Weighted clusters for the transverse-field Ising ferromagnet on the pendant-spin simple cubic lattice, J = (−1, −1), h = 2.5

Spins 1/2 with Pauli matrices X, Y, Z sit on the infinite simple cubic lattice with one extra site hanging from every site. Its 3D cell has two sites (A, B), and A(1,0,0) is A shifted by (1,0,0) cells. Each cell's four bonds form two symmetry classes:
class 1, J₁ = −1: A–A(1,0,0), A–A(0,1,0), A–A(0,0,1) (making a connected net)
class 2, J₂ = −1: A–B (to the pendant sites, making dimers)
H = Σ J ZᵢZⱼ − h Σ Xᵢ counts each bond once, with h = 2.5. Bound the ground-state energy per site, e.

Bounds are rounded outwards (lower ones down, upper ones up). Gaps and percentages come from the printed numbers.

Let z₁, z₂ be the means of ⟨ZZ⟩ over each class and x(A), x(B) those of ⟨X⟩ over each letter's sites. Then e = −1.5 z₁ − 0.5 z₂ − 1.25 x(A) − 1.25 x(B). A site's X term anticommutes with its half of its bonds, of norm 3.5 at an A site and 0.5 at a B site. Their squares add, so e ≥ −(1/2)√(2.5² + 3.5²) − (1/2)√(2.5² + 0.5²) ≥ −3.4254.

Any state bounds e from above. These repeat a unit along the given cell vectors, perhaps with commuting or disjoint gates on top, so that interval arithmetic can evaluate them on the infinite lattice.
optimized unit | repeated by | e ≤
two unentangled spins | (1,0,0) (0,1,0) (0,0,1) | −3.0914
two spins with 4 commuting gates exp(−iθSᶻSᶻ), one a bond, in local axes | (1,0,0) (0,1,0) (0,0,1) | −3.0973
one 16-site cluster | (2,0,0) (0,2,0) (0,0,2) | −3.0964
one 16-site cluster joined by two 4-site gates | (2,0,0) (1,0,−2) (0,2,0) | −3.0971

For Anderson's cluster bound, spread one cell's total couplings, −3 for z₁, −1 for z₂, −2.5 for x(A) and −2.5 for x(B), over the matching terms in a cluster, to make an operator W. Averaged over its symmetry copies, ⟨W⟩ = 2e in the ground state, so e ≥ λ/2 for its lowest eigenvalue λ. The weights can be tuned, and other terms added with weights that cancel over equivalent places, since neither changes that average. These are six of 40 clusters tried with tuned weights, each the best trade-off of bound and simplicity in its size range, except IV, picked as a weaker contrast:
I, a class-1 square with one of its 20 neighbours: A, A(1,0,0), A(1,1,0), A(0,1,0), B(0,1,0)
II, A with six of its seven neighbours: A, A(−1,0,0), B, A(0,1,0), A(0,−1,0), A(0,0,1), A(0,0,−1)
III, A with its seven neighbours: A, B, A(1,0,0), A(−1,0,0), A(0,1,0), A(0,−1,0), A(0,0,1), A(0,0,−1)
IV, a class-1 bond with two of its twelve neighbours and four further sites: A, A(1,0,0), A(−1,0,0), A(2,0,0), B(−1,0,0), B(2,0,0), A(−2,0,0), A(3,0,0)
V, A with its seven neighbours and two further sites: A, A(−1,0,0), A(1,0,0), B, A(0,1,0), A(0,−1,0), A(0,0,1), A(0,0,−1), B(1,0,0), B(−1,0,0)
VI, A with its seven neighbours and six further sites: A, B, A(1,0,0), A(−1,0,0), A(0,1,0), A(0,−1,0), A(0,0,1), A(0,0,−1), B(1,0,0), B(−1,0,0), B(0,1,0), B(0,−1,0), B(0,0,1), B(0,0,−1)

The table has certified lower bounds on e, with the number of free weights in brackets. The gap is from a row's best bound to the best trial state's energy, relative to that energy's magnitude, 3.0973.
cluster | sites | bonds by class | equal weights | tuned weights | added pair terms | added three-site terms | gap | seconds
I | 5 | 4+1 | −3.1477 | −3.1426 (3) | −3.1385 (8) | −3.1384 (20) | 1.3% | 0.2
II | 7 | 5+1 | −3.2027 | −3.1086 (3) | −3.1086 (11) | −3.1086 (39) | 0.36% | 0.5
III | 8 | 6+1 | −3.2097 | −3.1045 (1) | none free | none free | 0.23% | 0.5
IV | 8 | 5+2 | −3.1544 | −3.1233 (4) | −3.1179 (17) | −3.1176 (58) | 0.66% | 1
V | 10 | 6+3 | −3.2008 | −3.1032 (5) | −3.1018 (21) | −3.1016 (78) | 0.14% | 6
VI | 14 | 6+7 | −3.1917 | −3.1015 (3) | −3.1013 (8) | not run | 0.13% | 20
On VI, tuned weights close 96% of the gap from −3.1917 and added pair terms 0.21%. The 7 sites of II beat the 8 of IV by 0.009.

Number the sites of III from 1 to 8. Each row's terms share its weight evenly.
for | terms | equal weight | mean in a ground state of that W | tuned weight
z₁ | 1–3, 1–4, 1–5, 1–6, 1–7, 1–8 | −3 | 0.783 | −3
z₂ | 1–2 | −1 | 0.365 | −1
x(A) | 1 | −5/14 | 0.188 | −1.3
x(A) | 3, 4, 5, 6, 7, 8 | −15/7 | 0.612 | −1.2
x(B) | 2 | −2.5 | 0.930 | −2.5
Equal weights let x(A) be 0.188 on site 1 but 0.612 on the equivalent site 3. Tuning gives these two terms the weights −1.3 and −0.20, and both means become 0.428 in a mixture of the tuned W's lowest states. With these rounded weights, interval Cholesky factorization proves W ≥ −6.2093, so e ≥ −3.1047. The table's −3.1045 comes from a separate certificate, with the weights tuned to seven decimals.

The best lower bound is the table's entry for VI with added pair terms, whose certificate isn't printed. So −3.1013 ≤ e ≤ −3.0973, which is 0.0059 to 0.0099 below the unentangled state's −3.0914. Quantum Monte Carlo on 1024 sites at temperature 1/10 gives an uncertified −3.0970 ± 0.0007, which is 0.0003 above the upper bound, but within its error of it.
uncertified mean | optimum of cluster VI | best trial state | difference × coefficient in e
z₁ | 0.8243 | 0.8356 | −0.0170
z₂ | 0.3243 | 0.3291 | −0.0024
x(A) | 0.4212 | 0.4045 | 0.0209
x(B) | 0.9409 | 0.9390 | 0.0024
The last column adds up to 0.0039, which differs from cluster VI's gap of 0.0040 owing to rounding.

Retuning cluster V, without added terms, at other values of h gives these bounds, beside its uncertified means:
h | e ≥ | z₁ | z₂ | x(A) | x(B)
1 | −2.2450 | 0.98 | 0.70 | 0.15 | 0.71
1.5 | −2.4894 | 0.94 | 0.53 | 0.24 | 0.84
2 | −2.7785 | 0.89 | 0.42 | 0.33 | 0.90
3 | −3.4613 | 0.72 | 0.26 | 0.54 | 0.96
3.5 | −3.8526 | 0.60 | 0.21 | 0.65 | 0.97
4.5 | −4.7191 | 0.37 | 0.14 | 0.83 | 0.99
Used as a trial state at another h, the original ground state has energy e + (−0.5 x(A) − 0.5 x(B))(h − 2.5), which can't be below that row's bound. Since e ≤ −3.0973, h = 3 gives 0.5 x(A) + 0.5 x(B) ≤ (−3.4613 + 3.0973)/(−0.5) ≤ 0.728 and h = 2 gives 0.5 x(A) + 0.5 x(B) ≥ (−2.7785 + 3.0973)/0.5 ≥ 0.637.